Two-electron density-matrix bounds for doublet NiP at 2.9 Å, (15e, 10o)

The bond is stretched from 1.97 to 2.9 Å. H is the Coulomb Hamiltonian of 15 electrons in the 10 natural orbitals of a ²B₁ CASSCF/def2-SVP solution, with 14 inner orbitals (8 a₁, 3 b₁, 3 b₂) kept full. This finite model is defined by its integrals in double precision, and its lower bounds say nothing about the continuum.

Orbitals (C2v labels; main atomic weights):
1 (a₁): σ; P 3s 63%, Ni 3d 22%, non-valence 15%
2 (a₁): σ*; Ni 3d 52%, P 3s 28%, non-valence 11%
3 (a₁): σ; Ni 4s 72%, P 3p 17%
4 (a₂): Ni 3dδ
5 (b₁): Ni 3dπ
6 (a₁): mixed; Ni 3d 55%, P 3p 37%
7 (b₂): π; Ni 3d 56%, P 3p 44%
8 (b₁): P 3pπ
9 (b₂): π*; P 3p 57%, Ni 3d 43%
10 (a₁): σ*; Ni 3d 44%, P 3p 44%

The determinant Φ with occupations |2222222100⟩ and unpaired spins up lies at −1846.7150 hartree. E is H's lowest doublet eigenvalue, in millihartree (mEh) from there, and −E will be called the correlation energy. How closely does each positivity condition bound E, and what does it forbid?

Energy bounds are rounded outwards (lower ones down, upper ones up). The gaps and percentages that follow come from the printed numbers, and are rounded down where marked ≥.

⟨H⟩ is linear in the one- and two-electron density matrices (the moments), so its minimum under conditions that every state obeys is a lower bound, here certified in interval arithmetic. The minimizing moments are called the optimum. With annihilators a, occupations n = a†a and their total N, ⟨B†B⟩ ≥ 0 for any linear combination B of monomials aa (D), a†a† (Q) or a†a (G). For aaa (T1) or a†aa (T2), the three-electron terms cancel in ⟨B†B + BB†⟩ ≥ 0. T2′ is ⟨B†B + CC†⟩ ≥ 0, where C is of type a†aa and B adds single annihilators to it. The moments are averaged over the doublet (Ψ's below, too), and obey the sum rules ⟨S²⟩ = 3/4 and ⟨X(N − 15)⟩ = 0 for X = 1 or a†a. So the 15 electrons form 63/2 singlet and 147/2 triplet pairs, and the 5 holes 4 and 6. The 755 distinct moments fill blocks of these sizes.
operators | A₁ | A₂ | B₁ | B₂
D, Q, spin 0 | 22 | 9 | 12 | 12
D, Q, spin 1 | 12 | 9 | 12 | 12
G, spin 0 | 34 | 18 | 24 | 24
G, spin 1 | 34 | 18 | 24 | 24
T1, spin 1/2 | 93 | 73 | 82 | 82
T1, spin 3/2 | 24 | 32 | 32 | 32
T2, spin 1/2 | 284 | 220 | 248 | 248
T2, spin 3/2 | 117 | 105 | 114 | 114

H couples Φ by V = 425 mEh to a function with occupations |2222211111⟩ that lies Δ = 562 above it, so those two alone reach about Δ/2 − √(V² + Δ²/4) = −228. Full CI (820 ²B₁ functions) gives a state Ψ with the leading weights |2222211111⟩ 0.159, |2222222100⟩ 0.156, |2222220120⟩ 0.128, |2222202102⟩ 0.111, |2222221110⟩ 0.096, |2222200122⟩ 0.096 and occupations 2.000, 2.000, 1.999, 1.989, 1.989, 1.111, 1.065, 1.000, 0.947, 0.901. With such a weight, Φ may lie well above the Hartree–Fock determinant, which would make relative gaps look smaller. Another doublet lies only about 5.0 mEh higher, so an optimum may resemble a mixture of states more than Ψ. Ψ proves E ≤ −508.879 and is numerically exact, so a lower bound's gap to that is its own slack. Among cheaper upper bounds, CISD (99 functions) gives −431, CISDT (368 functions) gives −480 and CISDTQ (700 functions) gives −508.874, with excitations counted by orbital occupations.

In the ladder, Pauli caps each spin orbital at one electron. An eigenvalue is the least value of a condition's mean square over B with coefficients of norm 1, and the last column has those below −10⁻⁵ of the next two conditions, at each optimum.
conditions | E ≥ | gap | gap over −E | seconds | eigenvalues
D | −28361 | 27852.121 | 5473% | 0.1 | Q −6.5, G −49
D+Pauli | −22953 | 22444.121 | 4411% | 0.2 | Q −1.0, G −13
DQ | −2079 | 1570.121 | 309% | 0.2 | G −1.5, T1 −0.50
DG | −663.5 | 154.621 | 30% | 0.3 | Q −0.49, T1 −0.26
DQG | −511.53 | 2.651 | 0.52% | 0.5 | T1 −0.10, T2 −0.14
DQG+T1 | −510.597 | 1.718 | 0.34% | 1.0 | T2 −0.031, T2′ −0.055
DQG+T2 | −509.270 | 0.391 | 0.077% | 8.4 | T1 −0.0011, T2′ −0.0013
DQG+T1+T2 | −509.262 | 0.383 | 0.075% | 10 | T2′ −0.0011
DQG+T1+T2′ | −509.091 | 0.212 | 0.042% | 9.4 | –

D alone lets orbital 1 [σ] hold 7.07 electrons, and Pauli closes 19% of the D gap.

The D+Pauli optimum violates Q, for example on orbitals 8 [P 3pπ] and 9 [π*]. For B = a†₈↑a†₉↑, B†B = (1−n₈↑)(1−n₉↑) = 1 − n₈↑ − n₉↑ + n₈↑n₉↑ has the mean 0.246 in Ψ, but −1.000 in that optimum. In all, Q closes 93% of the D+Pauli gap. Imposing this inequality alone gains next to nothing. All of Q on these 2 orbitals gives E ≥ −22604, or 1.7% of the gain from Q.

The DQ optimum violates G, for example on orbitals 9 [π*] and 10 [σ*]. Take B₁ = a†₉↑a₁₀↑ and B₂ = a†₉↓a₁₀↓.
rounded mean of | Ψ | DQ
B₁†B₁ = (1−n₉↑)n₁₀↑ = n₁₀↑ − n₉↑n₁₀↑ | 0.261 | −0.110
B₂†B₂ = (1−n₉↓)n₁₀↓ = n₁₀↓ − n₉↓n₁₀↓ | 0.261 | −0.110
B₁†B₂ = a†₁₀↑a₉↑a†₉↓a₁₀↓ = −a†₉↓a†₁₀↑a₁₀↓a₉↑ | 0.052 | −0.305
The last column's −0.110 for B₁ is already impossible, and the cross term makes it worse. For B = B₁ + B₂, ⟨B†B⟩ = −0.110 − 0.110 − 2×0.305 = −0.830, against 0.626 in Ψ. In all, G closes 99.8% of the DQ gap. Imposing this 2×2 block alone gains next to nothing. All of G on these 2 orbitals gains next to nothing.

The DG optimum violates Q, for example on orbital 4 [Ni 3dδ]. For B = a†₄↑a†₄↓, B†B = (1−n₄↑)(1−n₄↓) = 1 − n₄↑ − n₄↓ + n₄↑n₄↓ has the rounded mean 0.000 in Ψ, but −0.121 in that optimum. In all, Q closes 98% of the DG gap. Imposing this inequality alone gives E ≥ −654.8, or 5.7% of the gain from Q.

The DQG optimum violates T1, for example on orbitals 6 [mixed], 7 [π], 9 [π*] and 10 [σ*]. Take B₁ = a₁₀↑a₉↓a₆↑ and B₂ = a₁₀↓a₇↑a₆↑ (braces are anticommutators).
rounded mean of | Ψ | DQG
{B₁†, B₁} = n₆↑n₉↓n₁₀↑ + (1−n₆↑)(1−n₉↓)(1−n₁₀↑) = 1 − n₆↑ − n₉↓ − n₁₀↑ + n₆↑n₉↓ + n₆↑n₁₀↑ + n₉↓n₁₀↑ | 0.166 | 0.163
{B₂†, B₂} = n₆↑n₇↑n₁₀↓ + (1−n₆↑)(1−n₇↑)(1−n₁₀↓) | 0.060 | −0.005
{B₁†, B₂} = [n₆↑ + (1−n₆↑)]a†₉↓a†₁₀↑a₁₀↓a₇↑ = a†₉↓a†₁₀↑a₁₀↓a₇↑ | −0.010 | 0.073
The last column's −0.005 for B₂ is already impossible, and the cross term makes it worse. For B = B₁ − 2B₂, ⟨B†B + BB†⟩ = 0.163 − 4×0.005 − 4×0.073 = −0.149, against 0.446 in Ψ. In all, T1 closes 35% of the DQG gap. Imposing this 2×2 block alone gives E ≥ −511.48, or 5.4% of the gain from T1. All of T1 on these 4 orbitals gives E ≥ −511.12, or 44% of that gain.

The DQG optimum violates T2, for example on orbitals 6 [mixed], 7 [π], 9 [π*] and 10 [σ*]. Take B₁ = a†₇↑a₁₀↑a₆↑ and B₂ = a†₉↓a₁₀↑a₆↓.
rounded mean of | Ψ | DQG
{B₁†, B₁} = n₆↑(1−n₇↑)n₁₀↑ + (1−n₆↑)n₇↑(1−n₁₀↑) = n₇↑ − n₆↑n₇↑ + n₆↑n₁₀↑ − n₇↑n₁₀↑ | 0.162 | 0.142
{B₂†, B₂} = n₆↓(1−n₉↓)n₁₀↑ + (1−n₆↓)n₉↓(1−n₁₀↑) | 0.058 | 0.008
{B₁†, B₂} = −[n₁₀↑ + (1−n₁₀↑)]a†₆↑a†₉↓a₇↑a₆↓ = −a†₆↑a†₉↓a₇↑a₆↓ | −0.014 | −0.074
In the last column the cross term's size exceeds the Cauchy–Schwarz limit √(0.142×0.008) = 0.034. For B = B₁ + 2B₂, ⟨B†B + BB†⟩ = 0.142 + 4×0.008 − 4×0.074 = −0.122, against 0.338 in Ψ. In all, T2 closes 85% of the DQG gap. Imposing this 2×2 block alone gives E ≥ −511.51, or 0.9% of the gain from T2. All of T2 on these 4 orbitals gives E ≥ −510.91, or 27% of that gain.

The DQG+T1 optimum violates T2, for example on orbitals 4 [Ni 3dδ], 5 [Ni 3dπ], 7 [π] and 9 [π*]. Take B₁ = a†₄↓a₇↑a₅↑ and B₂ = a†₄↓a₉↑a₅↑.
rounded mean of | Ψ | DQG+T1
{B₁†, B₁} = (1−n₄↓)n₅↑n₇↑ + n₄↓(1−n₅↑)(1−n₇↑) = n₄↓ − n₄↓n₅↑ − n₄↓n₇↑ + n₅↑n₇↑ | 0.0025 | 0.0063
{B₂†, B₂} = (1−n₄↓)n₅↑n₉↑ + n₄↓(1−n₅↑)(1−n₉↑) | 0.0020 | 0.0029
{B₁†, B₂} = [(1−n₄↓)n₅↑ − n₄↓(1−n₅↑)]a†₇↑a₉↑ = −(n₄↓ − n₅↑)a†₇↑a₉↑ | 0.0016 | 0.0085
In the last column the cross term's size exceeds the Cauchy–Schwarz limit √(0.0063×0.0029) = 0.0043. For B = B₁ − B₂, ⟨B†B + BB†⟩ = 0.0063 + 0.0029 − 2×0.0085 = −0.0078, against 0.0013 in Ψ. In all, T2 closes 78% of the DQG+T1 gap. Imposing this 2×2 block alone gives E ≥ −510.591, or 0.4% of the gain from T2. All of T2 on these 4 orbitals gives E ≥ −510.590, or 0.5% of that gain.

T2′ closes 45% of the DQG+T1+T2 gap. Its eigenvalue −0.0011 at that optimum belongs to B = 0.47 a₁₀↑ − 0.40 a₆↑ − 0.33 a₃↑ + 0.24 a†₈↓a₁₀↓a₈↑ + 0.22 a†₈↓a₈↑a₆↓ + …

The optima's moments, here and above, are uncertified. In this selection, n with no arrow counts both spins, and S is an orbital's spin.
rounded mean of | Ψ | DQG+T1+T2′ | DQG+T1 | DQG | DQ
n₁ | 2.000 | 2.000 | 2.000 | 2.000 | 1.989
n₂ | 2.000 | 2.000 | 1.999 | 1.999 | 1.999
n₃ | 1.999 | 1.997 | 1.980 | 1.977 | 1.948
n₄ | 1.989 | 1.987 | 1.966 | 1.975 | 1.503
n₅ | 1.989 | 1.987 | 1.963 | 1.972 | 1.994
n₆ | 1.111 | 1.117 | 1.160 | 1.169 | 1.277
n₇ | 1.065 | 1.076 | 1.125 | 1.140 | 1.015
n₈ | 1.000 | 1.001 | 1.004 | 1.005 | 1.000
n₉ | 0.947 | 0.939 | 0.919 | 0.907 | 0.988
n₁₀ | 0.901 | 0.897 | 0.883 | 0.856 | 1.287
a†₉↑a†₉↓a₇↓a₇↑ | −0.330 | −0.332 | −0.321 | −0.286 | −0.049
a†₁₀↑a†₁₀↓a₆↓a₆↑ | −0.325 | −0.325 | −0.307 | −0.338 | −0.003
S₇·S₈ | −0.115 | −0.115 | −0.098 | −0.216 | −1.091
S₆·S₈ | −0.099 | −0.098 | −0.122 | −0.033 | 0.015

So −509.091 ≤ E ≤ −508.879. CISD provably holds at least 431/511.53 ≥ 84.2% of the correlation energy by DQG, and 431/509.091 ≥ 84.6% by DQG+T1+T2′.